Two unequal rooms joined by three doors

The hard box 0 < x < 15, 0 < y < 11 has a thin hard wall at x = 9, open for 0 < y < 1, 5 < y < 7 and 8 < y < 11. Bound the lowest levels of the continuum −∇².

Bounds, including those on the lowest level's shift, are rounded outwards (lower ones down, upper ones up). Gaps, percentages and the shift come from the printed numbers.

Without the wall, the first levels are 346π²/27225 = 0.1254 and 709π²/27225 = 0.2570. With the doors shut, the first is 202π²/9801 = 0.2034139. At energy E, the mode sin qy with q = mπ/11 has κ = √(q² − E), and with unit value at the wall and zero at both ends, its slope drops there by D = κ(coth 9κ + coth 6κ).

Weinstein's method lowers the levels by relaxing ψ = 0 on the wall to the single condition ∫gψ dy = 0. Take g = 1 on (1.25, 4.75), 6 on (4.75, 5), 5 on (7, 7.25), 2 on (7.25, 7.75) and 4 on (7.75, 8), so that G = ∫g sin qy dy = [cos(5q/4) + 5 cos(19q/4) − 6 cos(5q) + 5 cos(7q) − 3 cos(29q/4) + 2 cos(31q/4) − 4 cos(8q)]/q. At E = 0.195:

m | κ | D | G | G²/D ≤
1 | 0.3368i | −3.201 | 6.749 | −14.22
2 | 0.3623 | 0.7352 | 0.557 | 0.43
3 | 0.7342 | 1.469 | 0.338 | 0.08
4 | 1.0536 | 2.107 | 0.927 | 0.41
5 | 1.358 | 2.716 | −2.578 | 2.45
6 | 1.6557 | 3.311 | 1.790 | 0.97
7 | 1.950 | 3.900 | 1.452 | 0.55
8 | 2.2417 | 4.483 | −4.171 | 3.89
9 | 2.532 | 5.064 | −0.077 | 0.01
10 | 2.8216 | 5.643 | 2.174 | 0.84

The later terms add at most 3.18, for a total of at most −1.41. A negative total means that the constraint removes the one level below E, so λ₁ ≥ 0.195. From above, let ψ solve −∇²ψ = Eψ in each room. Across the doors it is piecewise linear, with 0 at the ends and 0 at 0.5, 3 at 5.5, 3 at 6, 3 at 6.5, 2 at 8.5 and 2 at 9.5. Its transform is F = [−6 sin(5q) + 6 sin(11q/2) + 6 sin(13q/2) − 6 sin(7q) − 4 sin(8q) + 4 sin(17q/2) + 4/3 sin(19q/2)]/q². At E = 0.198:

m | κ | D | F | F²D ≤
1 | 0.341223i | −5.002 | 6.2595 | −195.9
2 | 0.35815 | 0.7273 | −4.314 | 13.6
3 | 0.7322 | 1.465 | −0.408 | 0.3
4 | 1.052 | 2.104 | −0.621 | 0.9
5 | 1.357 | 2.714 | 4.248 | 49.0
6 | 1.655 | 3.310 | −2.708 | 24.3
7 | 1.949 | 3.898 | −2.183 | 18.6
8 | 2.241 | 4.482 | 3.138 | 44.2
9 | 2.5316 | 5.063 | −0.071 | 0.1
10 | 2.821 | 5.642 | −1.456 | 12.0

The later terms add at most 26.9, for a total of at most −6. This has the sign of ∫|∇ψ|² − Eψ², so λ₁ ≤ 0.198. With several functions of each kind the sums become matrices, whose negative eigenvalues count the levels. The first row below starts afresh, with a constant g on each piece of wall and a single hat function in each door, and later rows subdivide these, most finely near the wall's tips.

functions g, ψ | λ₁ | λ₂ | λ₃ | λ₄ | λ₁'s gap/shift | time
2, 3 | 0.1930 to 0.1992 | 0.322 to 0.342 | 0.4406 to 0.4440 | 0.526 to 0.550 | 95% | 0.1 s
10, 10 | 0.19644 to 0.19733 | 0.3325 to 0.3354 | 0.4414 to 0.4421 | 0.5383 to 0.5417 | 14% | 0.2 s
20, 21 | 0.19676 to 0.19699 | 0.3335 to 0.3343 | 0.4416 to 0.4418 | 0.5394 to 0.5404 | 3.5% | 0.4 s
40, 46 | 0.196859 to 0.196880 | 0.3338 to 0.3340 | 0.4416 to 0.4417 | 0.5398 to 0.5399 | 0.32% | 0.7 s

The shift of λ₁ from the shut room is 0.006533 to 0.006555, and the table divides by the first. That is 8.4% of what removing the wall would give, with 55% of it open.